Glauber dynamics of the Ising antiferromagnet in a field on the square bilayer

Every site of the square bilayer (each site has 4 in-plane bonds and 1 interlayer bond) has a spin + or −. A configuration's weight has a factor 2/3 per in-plane bond with equal spins, 9/10 per interlayer bond with equal spins and 5 per +. At rate 1 each site is redrawn given the rest. Bound the generator's least nonzero decay rate Δ, for all large periodic systems whose sides are multiples of 6 cells.

All bounds and ranges are rounded outwards (lower limits down, upper ones up). The percentage width comes from the printed bounds.

Dobrushin's bound. A one-site difference between two coupled copies heals at rate 1. It spreads to a neighbour no faster than its influence, the total variation by which it changes that neighbour's law. So Δ ≥ 1 − Σ influence. Throughout, outside neighbours are treated as independent, even if shared or adjacent, which only adds cases. A site's law, as one neighbour (the partner) changes, with one row for each value of its odds:
other neighbours | odds +:− without the partner | P(+) if the partner is +, − | influence (decimals rounded up)
in-plane bond:
in-plane +++, interlayer + | 4:3 | 8/17, 2/3 | 10/51
in-plane +++, interlayer − | 400:243 | 800/1529, 200/281 | 0.1886
in-plane ++−, interlayer + | 3:1 | 2/3, 9/11 | 5/33
in-plane ++−, interlayer − | 100:27 | 200/281, 50/59 | 0.1358
in-plane +−−, interlayer + | 27:4 | 9/11, 81/89 | 90/979
in-plane +−−, interlayer − | 25:3 | 50/59, 25/27 | 125/1593
in-plane −−−, interlayer + | 243:16 | 81/89, 729/761 | 0.0479
in-plane −−−, interlayer − | 75:4 | 25/27, 225/233 | 250/6291
interlayer bond:
in-plane ++++ | 80:81 | 8/17, 800/1529 | 0.0527
in-plane +++− | 20:9 | 2/3, 200/281 | 38/843
in-plane ++−− | 5:1 | 9/11, 50/59 | 19/649
in-plane +−−− | 45:4 | 81/89, 25/27 | 38/2403
in-plane −−−− | 405:16 | 729/761, 225/233 | 0.0078
With the largest influences rounded up, 1 − (4·10/51 + 1·0.0527) gives Δ ≥ 0.162.

Pairs. Minus the generator is a sum H of projectors hₓ = 1 − (conditional average over site x), which commute unless adjacent, so H² ≥ H + Σ{h,h′} over bonds. Also {h,h′} ≥ −c(h + h′), with c the two sites' maximal correlation given the rest. The largest distinct values:
bond | their odds without each other | joint weights | c²
in-plane | 4:3, 4:3 | [[16,18], [18,9]] | 180²/(34·27·34·27) = 100/2601
interlayer | 80:81, 80:81 | [[6400,7200], [7200,6561]] | 0.00277
So the largest c on each bond equals the largest influence, and this gains nothing on Dobrushin.

The coefficient of h may depend on the other sites, which h leaves alone. An exact check shows {h,h′} + ah + a′h′ ≥ 0 with these a, listed by the site's odds without its partner, for partner +, −:
in-plane bond: 4:3 → 0.16, 0.26; 400:243 → 0.15, 0.26; 100:27 → 0.12, 0.25; 27:4 → 0.08, 0.21; 25:3 → 0.07, 0.21; 243:16 → 0.05, 0.17; 75:4 → 0.04, 0.17; 3:1 → 0.13, 0.25
interlayer bond: 80:81 → 0.04, 0.07; 405:16 → 0.01, 0.02; 20:9 → 0.04, 0.07; 45:4 → 0.02, 0.03; 5:1 → 0.03, 0.05
Over its bonds, a site's a add up, for example, to 4·0.16 + 0.04 = 0.68 amid in-plane ++++, interlayer +; 0.26 + 3·0.13 + 0.04 = 0.69 amid in-plane +++−, interlayer +; 2·0.08 + 2·0.25 + 0.03 = 0.69 amid in-plane ++−−, interlayer +; 4·0.15 + 0.07 = 0.67 amid in-plane ++++, interlayer −; 0.26 + 3·0.12 + 0.07 = 0.69 amid in-plane +++−, interlayer −; 2·0.25 + 2·0.07 + 0.05 = 0.69 amid in-plane ++−−, interlayer −; 3·0.21 + 0.05 + 0.02 = 0.7 amid in-plane +−−−, interlayer +. The largest possible sum is 0.7, so Δ ≥ 0.3.

Clusters. A semidefinite program shares the products in H² among the bonds and the connected sets of k sites, so that each set's Σb{h,h′} + Σah is ≥ 0 for every boundary. Then Δ ≥ 1 − Σa, summed over the sets that contain a site.
k | shapes | boundary cases | Δ ≥ (each a constant) | Δ ≥ (each a depends on the neighbours) | unknowns in the latter | seconds
2 | 2 | 51 | 0.163 | 0.333 | 26 | 0.04
3 | 2 | 427 | 0.206 | 0.344 | 107 | 0.6
4 | 7 | 4042 | 0.262 | 0.351 | 299 | 45
Without the positive products of non-neighbours, k = 4 gives 0.342.

Upper bound. Δ ≤ ⟨H²⟩/⟨H⟩ for any test function. Take Σεₓuₓ, with u = 1, −1 on +, − and ε alternating in sign. With dₓ = hₓuₓ, the ratio is 1 + 2Σ_bonds Re(ε*ε′)⟨dd′⟩/Σ_sites |ε|²⟨d²⟩. Each average lies between its extremes over all boundary conditions of a surrounding patch:
patch | ⟨d²⟩ | ⟨dd′⟩ in-plane | ⟨dd′⟩ interlayer | Δ ≤
10 sites (0.02 s) | 0.597 to 0.943 | 0.084 to 0.163 | 0.0195 to 0.0481 | 0.624
14 sites (0.05 s) | 0.618 to 0.898 | 0.085 to 0.156 | 0.0208 to 0.0449 | 0.599
20 sites (0.9 s) | 0.635 to 0.832 | 0.089 to 0.14 | 0.0223 to 0.039 | 0.546
Per cell, the last is 1 + (−8·0.089 − 2·0.0223)/(2·0.832). So 0.351 ≤ Δ ≤ 0.546, a width of 36% of the upper bound.